Bounds on the pair-binding energy of a seven-site cluster with 11 bonds in the attractive Hubbard model

The seven sites have one orbital each, and the 11 bonds are 1–2–…–7, 1–4, 1–5, 1–7, 2–7 and 3–6. The Hamiltonian is H = −t Σ hᵢⱼ + U Σ nᵢ↑nᵢ↓, where hᵢⱼ = Σσ (c†ᵢσ cⱼσ + h.c.) hops along a bond. Here t = 1 and U = −1, so energies are in units of t.

E(N) is the lowest energy of this finite lattice model with N electrons and any spin. We bound Δ = E(8) + E(6) − 2E(7).

Bounds are rounded outwards (lower ones down, upper ones up). Differences and percentages come from the printed numbers.

The one-electron levels are −3.1774, −1, −0.6784, −0.4142, 1, 1.8558 and 2.4142, so seven free electrons leave an open shell, with one in the orbital at −0.4142. Site by site, the frontier orbital is (0, 0.35, 0.50, 0.35, −0.35, −0.50, −0.35) at −0.4142.

energy | N = 6 | N = 7 | N = 8 | second difference
free electrons | −9.7116 | −10.1258 | −10.5400 | 0.0000
least interaction energy | −3 | −3 | −4 | −1
best determinant found (upper bounds) | −11.023 | −11.849 | −12.880 | −0.205
Lanczos vector (upper bounds) | −11.186 | −11.938 | −12.964 | −0.274

The Lanczos vectors have spins 0, 1/2 and 0. To prove Δ < 0, a lower bound on E(7) must exceed the mean of its neighbours' upper bounds, −12.075. For each N we minimize ⟨H⟩ over moments for which ⟨A†B⟩ is a positive semidefinite matrix and ⟨A†(Σnᵢ − N)⟩ = 0, averaging over the four permutations of the sites that preserve H, and verify the dual solution in interval arithmetic. For N = 7 every multiplet has a member with total Sᶻ = ½, so that is fixed too. Rung 0 draws A and B from 1, cᵢσ, nᵢ, nᵢ↑nᵢ↓, cᵢ↑cᵢ↓ and the spins Sᵢ, and each later rung adds a family, all together with adjoints, spin-rotated images and i ↔ j.

rung | added | most moments | seconds | E(6) ≥ | E(7) ≥ | E(8) ≥ | Δ ≥ | Δ ≤
0 | – | 101 | 0.2 | −12.712 | −13.126 | −14.540 | −3.376 | 2.102
1 | nᵢ↓cᵢ↑ on the 7 sites | 141 | 0.2 | −11.404 | −12.073 | −13.039 | −0.567 | −0.004
2 | c†ⱼ↓cᵢ↑cᵢ↓ on the 11 bonds | 357 | 0.3 | −11.385 | −12.040 | −13.027 | −0.536 | −0.070
3 | nᵢcⱼ↑ on the 11 bonds | 687 | 1.2 | −11.253 | −11.979 | −12.994 | −0.371 | −0.192
4 | c†c and cc on all 21 pairs (the D, Q and G conditions) | 1039 | 3.3 | −11.199 | −11.951 | −12.977 | −0.300 | −0.248
5 | c†ₖ↓cᵢ↑cᵢ↓ on the 10 pairs i, k two bonds apart | 1334 | 5.8 | −11.197 | −11.945 | −12.969 | −0.290 | −0.260
6 | nᵢcₖ↑ on the 10 pairs i, k two bonds apart | 1471 | 8.0 | −11.196 | −11.943 | −12.968 | −0.288 | −0.264
7 | Sᶻᵢcⱼ↑ + S⁻ᵢcⱼ↓ on the 11 bonds | 2069 | 16 | −11.191 | −11.941 | −12.967 | −0.282 | −0.268

Rung 1 is the first to prove Δ < 0, so no chemical potential makes N = 7 the ground state. Moving one electron between two separate copies that hold 7 each lowers their total energy by 0.268 to 0.282. Rung 4 shows that the determinants' −0.205 is too high. The last brackets on the three energies are 0.005, 0.003 and 0.003 wide, which makes that on Δ 0.014 wide, or 5.1% of the trial states' |Δ|.

Rung 7 gives these bounds when it is told less about the sector. With only the mean number fixed, it admits an equal mixture of 6 and 8 electrons, so no list of operators could prove Δ < 0.

rung 7 with | E(6) ≥ | E(7) ≥ | E(8) ≥ | Δ ≥ | Δ ≤
no condition on Sᶻ | −11.191 | −11.958 | −12.967 | −0.282 | −0.234
only ⟨Σnᵢ⟩ = N | −11.191 | −12.084 | −12.967 | −0.282 | 0.018

These are some of the last rung's uncertified moments, with the symmetry-averaged trial states' in brackets.

moment | N = 6 | N = 7 | N = 8
⟨n₁⟩ | 0.991 (0.993) | 1.036 (1.036) | 1.015 (1.015)
⟨n₂⟩ | 0.804 (0.804) | 0.914 (0.914) | 1.027 (1.026)
⟨n₃⟩ | 0.896 (0.896) | 1.154 (1.155) | 1.439 (1.439)
Σ⟨nᵢ↑nᵢ↓⟩ | 1.651 (1.640) | 1.909 (1.903) | 2.523 (2.520)

Around other electron numbers, rung 7 gives:

N | E(N) ≥ | E(N) ≤ | Δ ≥ | trial Δ | Δ ≤
3 | −7.678 | −7.677 | – | – | –
4 | −9.120 | −9.119 | 0.600 | 0.604 | 0.606
5 | −9.960 | −9.957 | −0.397 | −0.391 | −0.385
6 | −11.191 | −11.186 | 0.471 | 0.477 | 0.487
7 | −11.941 | −11.938 | −0.282 | −0.274 | −0.268
8 | −12.967 | −12.964 | 1.519 | 1.524 | 1.530
9 | −12.468 | −12.466 | −0.275 | −0.270 | −0.266
10 | −12.240 | −12.238 | 1.018 | 1.021 | 1.025
11 | −10.990 | −10.989 | – | – | –